Ground-state energy of soft matter in the plane with the soft-core repulsion 1/(1 + (r/1.95)⁸)

Identical classical particles lie in the plane at mean density 1, with the pair energy v(r) = 1/(1 + (r/1.95)⁸). They may coincide. Bound e₀, the infimum of the energy per particle e over all periodic configurations, with any cell and any number of particles in it.

Bounds are rounded outwards (lower ones down, upper ones up). Unless stated otherwise, gaps come from the printed bounds.

Poisson summation gives, for any smooth and rapidly falling radial h,
e = [ĥ(0) − h(0)]/2 + ½ Σ n (v − h)(r) + ½ Σ m ĥ(k),
where n is the mean number of partners at distance r, m ≥ 0 is the Bragg intensity at |k| > 0 (1 for each reciprocal vector of a lattice), and transforms use exp(−2πik·x). The first term is Cohn and Kumar's bound if h ≤ v and ĥ ≥ 0. Numerically v̂(0) = 13.2686, and v̂ dips to −0.92 at k = 0.40, so h = v isn't allowed. The triangular crystal has its first Bragg shell at 1.075, and putting that at the dip would take (1.075/0.40)² = 7.2 particles per site.

The best trial crystal from a wider scan, and four of its rivals, with each pair on a site costing v(0) = 1. Both v and e use the unrounded r, and e covers all shells, with the tail bounded.
crystal | per site | first three r (n) on other sites | v(r) | e, at most
triangular | 7 | 2.843 (42), 4.924 (42), 5.686 (42) | 0.0467, 0.000604, 0.000191 | 3.9985
triangular | 6 | 2.632 (36), 4.559 (36), 5.264 (36) | 0.0832, 0.00112, 0.000354 | 4.0259
triangular | 8 | 3.039 (48), 5.264 (48), 6.079 (48) | 0.0279, 0.000354, 0.000112 | 4.182
square | 7 | 2.646 (28), 3.742 (28), 5.292 (28) | 0.0801, 0.00541, 0.000340 | 4.207
square | 6 | 2.449 (24), 3.464 (24), 4.899 (24) | 0.139, 0.00998, 0.000630 | 4.302
Thick alternating slabs of two crystals do better: triangular with 7 per site (volume 0.97 per particle, e ≤ 4.12114) and triangular with 6 per site (volume 1.06 per particle, e ≤ 3.72949). The lever rule gives them 2/3 and 1/3 of the particles, so e₀ ≤ 3.9906.

A certificate of degree 3. With x = 0.15πr² and y = πk²/0.15, the transform takes x, x², x³ times e⁻ˣ to 1 − y, 2 − 4y + y², 6 − 18y + 9y² − y³ times 0.15^(−1) e⁻ʸ. So
h = (0.9998 + 0.2572x + 0.1446x² − 0.03609x³) e⁻ˣ has
ĥ = 0.15^(−1) (1.32966 − 0.18598y − 0.18021y² + 0.03609y³) e⁻ʸ.
Interval arithmetic proves h ≤ v and ĥ ≥ 0. It's nearly tight at r = 0 (v = 1.000, h = 0.9998), r = 2.76 (v = 0.05846, h = 0.05844) and k = 0.42 (ĥ = 0.00045). With ĥ(0) = 8.8644 it gives e₀ ≥ 3.932.

Higher degrees, verified in the same way, with the best of five widths. Gaps are relative to the correlation energy, 2.643, by which the upper bound undercuts the 6.634 of uncorrelated particles. The shells (uncertified) are the first with a weight over 0.001 in the relaxed optimum, the cheapest n, m ≥ 0 that obey Poisson's formula to that degree. No configuration need have them.
degree | x/πr² | r (n) | k (m) | lower bound | gap | seconds (for that width)
3 | 0.15 | 0 (5.5), 2.761 (40.7) | 0.425 (6.26) | 3.9335 | 2.2% | 0.03
7 | 0.15 | 0 (5.57), 2.757 (39.6), 4.921 (61.2) | 0.42 (6.03), 0.749 (9.32) | 3.9717 | 0.72% | 0.05
15 | 0.1 | 0 (5.58), 2.756 (39.5), 4.784 (40.9) | 0.419 (6), 0.728 (6.38) | 3.9765 | 0.53% | 0.09
27 | 0.08 | 0 (5.58), 2.756 (39.5), 4.772 (39.5) | 0.419 (6), 0.726 (6) | 3.9767 | 0.53% | 0.1
41 | 0.08 | 0 (5.58), 2.756 (39.5), 4.773 (39.5) | 0.419 (6), 0.726 (6) | 3.9767 | 0.53% | 0.3
So 3.9767 ≤ e₀ ≤ 3.9906.

The gap, from unrounded values, shell by shell in the best trial state (within a slab, m is multiplied by its density):
crystal, per site | shell | n or m | share of gap
triangular, 7 | r = 0 | 6 | under 0.1%
triangular, 7 | r = 2.8 | 42 | 16.5%
triangular, 7 | k = 0.412 | 6.19 | 10.6%
triangular, 7 | k = 0.714 | 6.19 | 0.3%
triangular, 6 | r = 0 | 5 | under 0.1%
triangular, 6 | r = 2.71 | 36 | 9.3%
triangular, 6 | k = 0.426 | 5.66 | 4.8%
triangular, 6 | k = 0.738 | 5.66 | 0.1%
The density difference between the slabs, which is intensity near k = 0, supplies 56.8%. Farther shells supply 1.6%.

The last h also proves e₀ ≥ 4.4767ρ − 0.5 at every density ρ. If no two particles are closer than r₀, h ≤ v is only needed beyond it, and degree 41 gives e ≥ 3.9792 for r₀ = 0.05, e ≥ 3.9865 for r₀ = 0.1 and e ≥ 4.0166 for r₀ = 0.2. So no configuration that keeps all particles 0.2 apart can reach e₀.